Handy–Bessis bounds for the asymmetric double well x⁸ + 3x³ − 2x²

A particle on the whole line has H = p² + V, with V = x⁸ + 3x³ − 2x² and ħ = 2m = 1. V has a local minimum of −4.27 at x ≈ −1.10; a local minimum of −0.130 at x ≈ 0.438; a local maximum of 0 at x = 0. Bound the lowest level, E₀.

Bounds, including derived ones, are rounded outwards (lower ones down, upper ones up). Widths come from the printed numbers.

The lowest state has no node, so μₜ = ∫xᵗψ dx are the moments of a positive measure. For a test function h, (H − E)h = R with
  R = −h″ + (x⁸ + 3x³ − 2x² − E)h.
At E = E₀, ∫Rψ dx = 0. Taking h = xᵗ gives
  μₜ₊₈ + 3μₜ₊₃ − 2μₜ₊₂ − Eμₜ − t(t − 1)μₜ₋₂ = 0
With μ₀ = 1, in terms of E, μ₁, μ₂, μ₃, μ₄, μ₅ and μ₆,
  μ₈ = E + 2μ₂ − 3μ₃
  μ₉ = Eμ₁ + 2μ₃ − 3μ₄
  μ₁₀ = 2 + Eμ₂ + 2μ₄ − 3μ₅
  μ₁₁ = 6μ₁ + Eμ₃ + 2μ₅ − 3μ₆

Their Hankel matrix must be positive. For instance,
  μ₆μ₈ − μ₇² = Eμ₆ + 2μ₂μ₆ − 3μ₃μ₆ − μ₇² ≥ 0
  μ₈μ₁₀ − μ₉² = 2E + 4μ₂ + E²μ₂ − 6μ₃ + 2Eμ₄ − 3Eμ₅ − E²μ₁² − 4Eμ₁μ₃ + 6Eμ₁μ₄ + 2Eμ₂² − 3Eμ₂μ₃ + 4μ₂μ₄ − 6μ₂μ₅ − 4μ₃² + 6μ₃μ₄ + 9μ₃μ₅ − 9μ₄² ≥ 0
Where that fails, some h has R > 0, which the integral above forbids at E₀. At E = −1.4,
  h = x⁶ − 5x⁴ + x³ + 5x² − x + 8.2
  h″ = 30x⁴ − 60x² + 6x + 10
  R = x¹⁴ − 5x¹² + x¹¹ + 5x¹⁰ + 2x⁹ + 6.2x⁸ − 15x⁷ + 14.4x⁶ + 13x⁵ − 50x⁴ + 28x³ + 50.6x² − 7.4x + 1.48
R is positive, with minimum 0.93 at x ≈ −1.09. As h > 0 too, the local energy E + R/h exceeds E, and E₀ > −1.4 (Barta).
At E = 2,
  h = x⁶ − 10x⁴ + 40x² − 43
  h″ = 30x⁴ − 120x² + 80
  R = x¹⁴ − 10x¹² + 40x¹⁰ + 3x⁹ − 45x⁸ − 30x⁷ + 18x⁶ + 120x⁵ − 90x⁴ − 129x³ + 126x² + 6
R is positive, with minimum 6.0 at x = 0. Here h changes sign at x ≈ ±1.28. Kept only where h < 0, so that hR < 0, the test function is a trial state of energy below E, so E₀ < 2.
The table has the best bounds found as more moments are used, each with an exactly checked h. Diagonalization guides the search for E. The interval's width is relative to the first excitation energy, E₁ − E₀ ≈ 3.23.

moments up to | matrix size | E₀ | width | seconds
x⁸ | 5 | ≥ −4.3 | — | 0.03
x¹⁰ | 6 | ≥ −4.3 | — | 0.03
x¹² | 7 | ≥ −3.1 | — | 0.03
x¹⁴ | 8 | [−1.1, 1.4] | 0.77 | 0.05
x¹⁶ | 9 | [−0.7, 0.7] | 0.43 | 0.05
x²⁰ | 11 | [−0.24, 0.11] | 0.11 | 0.06
x²⁴ | 13 | [−0.115, −0.046] | 0.021 | 0.08
x²⁸ | 15 | [−0.0744, −0.061] | 0.0041 | 0.1
x³² | 17 | [−0.0726, −0.0702] | 7.4×10⁻⁴ | 0.2
x⁴⁰ | 21 | [−0.070844, −0.070777] | 2.1×10⁻⁵ | 0.3

Any positive factor may multiply both the measure and the test function, which changes the recursion. With moments up to x²⁰, and factors scaled to the diagonalized state's size:

factor | E₀ | width
exp(−0.2x²) | [−0.27, 0.05] | 0.099
exp(−0.5x²) | [−0.28, 0.01] | 0.090
exp(−x²) | [−0.18, 0.07] | 0.077
exp(−0.1x⁴) | [−0.17, −0.035] | 0.042
exp(−0.2x⁴) | [−0.107, −0.053] | 0.017
exp(−0.6x⁴) | [−0.0727, −0.051] | 0.0067

With the factor exp(−0.6x⁴),
  R = −h″ + 4.8x³h′ + (x⁸ − 5.76x⁶ + 3x³ + 5.2x² − E)h
  μₜ₊₈ − 5.76μₜ₊₆ + 3μₜ₊₃ + 0.4(12t + 13)μₜ₊₂ − Eμₜ − t(t − 1)μₜ₋₂ = 0
At E = −0.26,
  h = x⁸ − x⁶ − x⁵ + 3.2x⁴ − 0.3x³ + 0.4x² − 3.8x + 6.17
  h′ = 8x⁷ − 6x⁵ − 5x⁴ + 12.8x³ − 0.9x² + 0.8x − 3.8
  h″ = 56x⁶ − 30x⁴ − 20x³ + 38.4x² − 1.8x + 0.8
  R = x¹⁶ − 6.76x¹⁴ − x¹³ + 8.96x¹² + 8.46x¹¹ + 25.568x¹⁰ − 5.072x⁹ − 32.874x⁸ + 2.288x⁷ − 14.6192x⁶ − 4.94x⁵ + 25.352x⁴ + 0.432x³ − 6.212x² + 0.812x + 0.8042
R is positive, with minimum 0.075 at x ≈ −0.407. Also h > 0, so E₀ > −0.26.
At E = 0.7,
  h = x⁶ + x⁵ − 4x⁴ + 2x² + 5x − 8
  h′ = 6x⁵ + 5x⁴ − 16x³ + 4x + 5
  h″ = 30x⁴ + 20x³ − 48x² + 4
  R = x¹⁴ + x¹³ − 9.76x¹² − 5.76x¹¹ + 25.04x¹⁰ + 8x⁹ + 17.48x⁸ − 11.6x⁷ − 52.22x⁶ + 5.3x⁵ + 17.4x⁴ + 6x³ + 5x² − 3.5x + 1.6
R is positive, with minimum 1.2 at x ≈ 0.212. Here h changes sign at x ≈ −2.60 and 1.37, so E₀ < 0.7.

moments up to | E₀ with this factor | width | seconds
x⁸ | ≥ −120.7 | — | 0.02
x¹⁰ | [−43.2, 2.1] | 14 | 0.03
x¹² | [−11.5, 1.6] | 4.1 | 0.03
x¹⁴ | [−2.0, 0.5] | 0.77 | 0.04
x¹⁶ | [−0.21, 0.21] | 0.13 | 0.04
x²⁰ | [−0.0727, −0.051] | 0.0067 | 0.07
x²⁴ | [−0.0714, −0.07044] | 3.0×10⁻⁴ | 0.1
x²⁸ | [−0.070838, −0.070794] | 1.4×10⁻⁵ | 0.1
x³² | [−0.07080168, −0.0707994] | 7.1×10⁻⁷ | 0.3
x⁴⁰ | [−0.07080132, −0.07080130] | 6.2×10⁻⁹ | 0.5

Perturbation theory about the oscillator 4x², whose lowest state is exp(−x²), multiplies that state by 1 + h₁ + h₂ + …, with
  h₁ = (−576x + 837x² − 384x³ − 210x⁴ − 112x⁶ − 48x⁸)/1536
Its partial sums, of the terms as rounded, compare with the best bounds on E₀ as follows.

order | energy term | sum | (sum − nearer bound)/(E₁ − E₀)
0 and 1 | 233/256 ≈ 0.910 | 0.910 | 0.30
2 | ≈ −1.779 | −0.869 | −0.25
3 | ≈ 37.695 | 36.826 | 11

Let E* be the lowest level for V = x⁸ + 1.5x³ − 2x². With test functions exp(−0.6x⁴) h,
  R = −h″ + 4.8x³h′ + (x⁸ − 5.76x⁶ + 1.5x³ + 5.2x² − E)h
  μₜ₊₈ − 5.76μₜ₊₆ + 1.5μₜ₊₃ + 0.4(12t + 13)μₜ₊₂ − Eμₜ − t(t − 1)μₜ₋₂ = 0
  μ₈ = E − 5.2μ₂ − 1.5μ₃ + 5.76μ₆
  μ₉ = Eμ₁ − 10μ₃ − 1.5μ₄ + 5.76μ₇
  μ₁₀ = (2500 + 7200E − 37440μ₂ + 1250Eμ₂ − 10800μ₃ − 18500μ₄ − 1875μ₅ + 41472μ₆)/1250
At E = −1,
  h = x⁶ − x⁴ + x² − 0.6x + 2.3
  h′ = 6x⁵ − 4x³ + 2x − 0.6
  h″ = 30x⁴ − 12x² + 2
  R = x¹⁴ − 6.76x¹² + 6.76x¹⁰ + 0.9x⁹ + 30.54x⁸ + 1.956x⁷ − 36.648x⁶ + 1.5x⁵ − 17.1x⁴ − 2.55x³ + 24.96x² − 0.6x + 0.3
R is positive, with minimum 0.30 at x ≈ 0.0120. Also h > 0, so E* > −1.
At E = 0.7,
  h = x⁶ + x⁵ − 5x⁴ − 0.4x³ + 4x² + 4x − 12
  h′ = 6x⁵ + 5x⁴ − 20x³ − 1.2x² + 8x + 4
  h″ = 30x⁴ + 20x³ − 60x² − 2.4x + 8
  R = x¹⁴ + x¹³ − 10.76x¹² − 6.16x¹¹ + 32.8x¹⁰ + 7.804x⁹ + 0.46x⁸ − 1.34x⁷ − 54.18x⁶ − 2.54x⁵ + 38.7x⁴ + 2.28x³ − 5.2x² − 0.4x + 0.4
R is positive, with minimum 0.14 at x ≈ 0.281. Here h changes sign at x ≈ −2.73 and 1.68, so E* < 0.7.
Moments up to x⁴⁰ put E* in [0.45075307, 0.45075309], and E* − E₀ in [0.52155437, 0.52155441].